Vibrational levels v = 0 to 6 of ⁸⁸Sr³⁴S

The ¹Σ⁺ state of ⁸⁸Sr³⁴S, not rotating, is modelled in cm⁻¹ on the whole line by

H = −1.349 d²/dx² + V, V = 23550y² + 600y³ − 1200y⁴ + 700y⁵ + 2800y⁶, y = 1 − e⁻ˣ < 1.

Here x = 1.4(r − 2.471) for a bond length r in Å, and the reduced mass 24.501 u gives the kinetic coefficient K = 1.349. V was fitted to CCSD(T)/def2-TZVPP energies from 2.21 to 2.79 Å (rms error 0.5 cm⁻¹ about its unrounded minimum) and made to keep a single well outside that range; the rounded numbers define H.

Enclose the eigenvalues E₀ < … < E₆. Could a single Morse curve have these 7 levels? All claims are about this model, not about experiment.

Bounds, including derived ones and any figure marked "at least", are rounded outwards (lower ones down, upper ones up). Unless stated otherwise, widths and differences come from the printed numbers.

A lower bound on E₆ from a trial function needs one on E₇ first. The Morse curve M = 23160(y + 0.003)² − 11 lies under V, since V − M ≈ 10.79 − 139y + 390y² + 600y³ − 1200y⁴ + 700y⁵ + 2800y⁶ is never negative for y ≤ 1 (Sturm's theorem). Its levels, 354.5734(v + ½) − 1.349(v + ½)² − 11, are lower bounds by the min–max principle: E₀ ≥ 165.9, E₁ ≥ 517.8, E₂ ≥ 867.0, E₃ ≥ 1213.4, E₄ ≥ 1557.2, E₅ ≥ 1898.3, E₆ ≥ 2236.7 and E₇ ≥ 2572.4.

As trial functions take φ_v = exp(−(131.5 − v)x − 131.9e⁻ˣ) L_v^(263 − 2v)(263.8e⁻ˣ), with L a Laguerre polynomial. They are the eigenfunctions of a Morse curve close to 23469(y + 0.000758)², and their mean energies ε and variances σ² are rational. Kato's inequalities, ε − σ²/(β − ε) ≤ E_v ≤ ε + σ²/(ε − α) for E_(v−1) ≤ α < ε < β ≤ E_(v+1), pass each level's best bound so far to its neighbour. Going down, the first step is 2258.89841 − 23.531/(2572.4 − 2258.89841) for E₆. Going up from E₀ ≤ 177.8686, the first step is 531.54979 + 7.0588/353.68119 for E₁.

v | ε | σ² | lower | upper
0 | 177.86859 | 3.294 | 177.8592 | 177.8686
1 | 531.54979 | 7.0588 | 531.5296 | 531.5698
2 | 882.46420 | 7.1716 | 882.4435 | 882.4847
3 | 1230.63443 | 6.1772 | 1230.6165 | 1230.6522
4 | 1576.08257 | 6.7330 | 1576.0629 | 1576.1021
5 | 1918.83020 | 11.581 | 1918.7961 | 1918.8640
6 | 2258.89841 | 23.531 | 2258.8233 | 2258.9677

Lehmann's method uses all functions at once: if (H − λ)(H − 2572.4) is negative on a j-dimensional space, at least j levels lie between λ and 2572.4, and as at most 7 lie below that, E_(7−j) > λ. Take exp(−(125.5 + k)x − 131.9e⁻ˣ) for k = 0, …, N − 1, which span φ₀ to φ₆ at N = 7. With Ritz values from above, the widths for some of the levels, in parts per million of the fundamental (353.7 cm⁻¹), are as follows. The first row is the table above, and the others are taken before rounding. Only the first row's time includes optimizing the exponents.

functions | E₀ | E₁ | E₃ | E₄ | E₅ | E₆ | time
one each | 27 | 110 | 100 | 110 | 190 | 410 | 700 ms
N = 7 | <0.001 | 0.0049 | 2.4 | 14 | 37 | 180 | 10 ms
N = 11 | <0.001 | <0.001 | <0.001 | <0.001 | 0.018 | 0.18 | 10 ms
N = 15 | <0.001 | <0.001 | <0.001 | <0.001 | <0.001 | <0.001 | 20 ms

For v = 2 and 3, ε is provably below E_v (by up to 0.0019), so the mean alone would have been a false upper bound. The best of these enclosures for ⁸⁸Sr³⁴S, rounded outwards, are:

v | E_v | E_v − 2E_(v−1) + E_(v−2)
0 | [177.85979, 177.85980] | –
1 | [531.54805, 531.54806] | –
2 | [882.46611, 882.46612] | [−2.77022, −2.77018]
3 | [1230.63625, 1230.63626] | [−2.74794, −2.74790]
4 | [1576.08029, 1576.08030] | [−2.72612, −2.72608]
5 | [1918.81956, 1918.81957] | [−2.70479, −2.70475]
6 | [2258.87492, 2258.87493] | [−2.68393, −2.68389]

A Morse spectrum has equal second differences, so these levels are not one. Extrapolating it from the lowest three gives 15E₂ − 24E₁ + 10E₀ for v = 6. That lies in [2258.43611, 2258.43660], and is too low by at least 0.43 cm⁻¹.

Gaps and ratios use the printed bounds unless stated. Intermediate decimals and uncertified values are each rounded from full precision.